Bounds on the magnetization curve of the spin-1 Heisenberg antiferromagnet on the body-centred tetragonal lattice, J = (3/4, 1)

Spins 1 sit on the infinite body-centred tetragonal lattice (square layers, each over the squares' centres of the last). Its 3D cell has one site (A), and A(0,0,1) is A shifted by (0,0,1) cells. Each cell's six bonds form two symmetry classes:
class 1, J₁ = 3/4: A–A(0,0,1), A–A(1,−1,0) (in a layer, making sheets)
class 2, J₂ = 1: A–A(1,0,0), A–A(0,1,0), A–A(1,0,1), A–A(0,1,1) (between layers, making a connected net)
H = Σ J Sᵢ·Sⱼ − h Σ Sᶻᵢ counts each bond once, with ħ = 1. Bound the ground-state energy per site e at every h ≥ 0, and the field h* at which all spins become polarized.

Decimal bounds and ranges are rounded outwards (lower ends down, upper ends up). Gaps come from the rounded bounds.

Let c₁, c₂ be the mean of ⟨S·S⟩ over each class, and m that of ⟨Sᶻ⟩. Then e = (3/2)c₁ + 4c₂ − hm. A piece with total spin T has Tᶻ ≤ T, so any rising line under its levels, plotted against T, is an operator inequality in Tᶻ. Averaged over the piece's symmetry copies, it holds for these means in any state. S₁, S₂, … are a piece's spins as listed, and a sum of spins shares its letter with its quantum number.

The bond A–A(0,0,1) has levels −2, −1, 1 at T = 0, 1, 2, so c₁ ≥ max[−2, 2m − 2, 4m − 3].
The bond A–A(1,0,0) likewise gives c₂ ≥ max[−2, 2m − 2, 4m − 3].
(a) On the tetrahedron {A, A(1,0,0), A(0,1,0), A(0,0,−1)}, T = S₁+S₂+S₃+S₄ gives S₁·S₂ + S₁·S₃ + S₁·S₄ + S₂·S₃ + S₂·S₄ + S₃·S₄ = (1/2)T(T+1) − 4. Its lowest level for each T is −4, −3, −1, 2, 6 at T = 0, 1, 2, 3, 4, and Tᶻ averages to 4m. So
  2c₁ + 4c₂ ≥ max[−4, 4m − 4, 8m − 5, 12m − 7, 16m − 10].

Minimizing e under these, with c₁ ≤ 1, c₂ ≤ 1 and |m| ≤ 1, gives a broken line:
h | optimal c₁, c₂ | optimal m | e ≥
0 to 4 | 1, −3/2 | 0 | −9/2
4 to 8 | 1, −5/4 | 1/4 | −7/2 − (1/4)h
8 to 12 | 1, −3/4 | 1/2 | −3/2 − (1/2)h
12 to 16 | 1, 0 | 3/4 | 3/2 − (3/4)h
above 16 | 1, 1 | 1 | 11/2 − h
As e is concave in h, and its slope is at least −1, only the corners need proof, each by a positive combination of the inequalities:
  h = 0: e = (1/2)(−c₁) + 2(c₁ + 2c₂) ≥ −1/2 − 4 = −9/2
  h = 4: e = (1/2)(−c₁) + 2(c₁ + 2c₂ − 2m) ≥ −1/2 − 4 = −9/2
  h = 8: e = (1/2)(−c₁) + 2(c₁ + 2c₂ − 4m) ≥ −1/2 − 5 = −11/2
  h = 12: e = (1/2)(−c₁) + 2(c₁ + 2c₂ − 6m) ≥ −1/2 − 7 = −15/2
  h = 16: e = (c₂ − 4m) + (3/2)(c₁ + 2c₂ − 8m) ≥ −3 − 15/2 = −21/2

Trial states give upper bounds. In the cone state the spins have an azimuth advancing by 180°, 180° and 0° per cell along the axes, and one polar angle θ. So e ≤ −(5/2) sin²θ + (11/2) cos²θ − h cos θ, which is least at cos θ = (1/16)h, up to 1.
State 1 has all spins up: c₁ = 1, c₂ = 1 and m = 1, so e ≤ 11/2 − h.

The pieces are added one at a time below. Gaps are relative to 2.500, the size of the trial energy at h = 0. The last column is what the inequalities allow once e is at most the trial energy, before that is rounded.
h | e ≥ from bonds | with (a) | e ≤ | gap | m over its saturated value
0 | −11.000 | −4.500 | −2.500 (cone) | 80% | ≤ 0.38
2.5 | −11.000 | −4.500 | −2.695 (cone) | 72% | ≤ 0.51
5 | −11.000 | −4.750 | −3.281 (cone) | 59% | ≤ 0.61
7.5 | −11.000 | −5.375 | −4.257 (cone) | 45% | ≤ 0.73
10 | −11.000 | −6.500 | −5.625 (cone) | 35% | 0.18 to 0.82
12.5 | −11.750 | −7.875 | −7.382 (cone) | 20% | 0.41 to 0.90
15 | −13.000 | −9.750 | −9.531 (cone) | 8.8% | 0.67 to 0.97

Above h = 16 the lower bound equals the polarized state's energy, so h* ≤ 16. The cone is lower than that state up to h = 16. So h* = 16 exactly.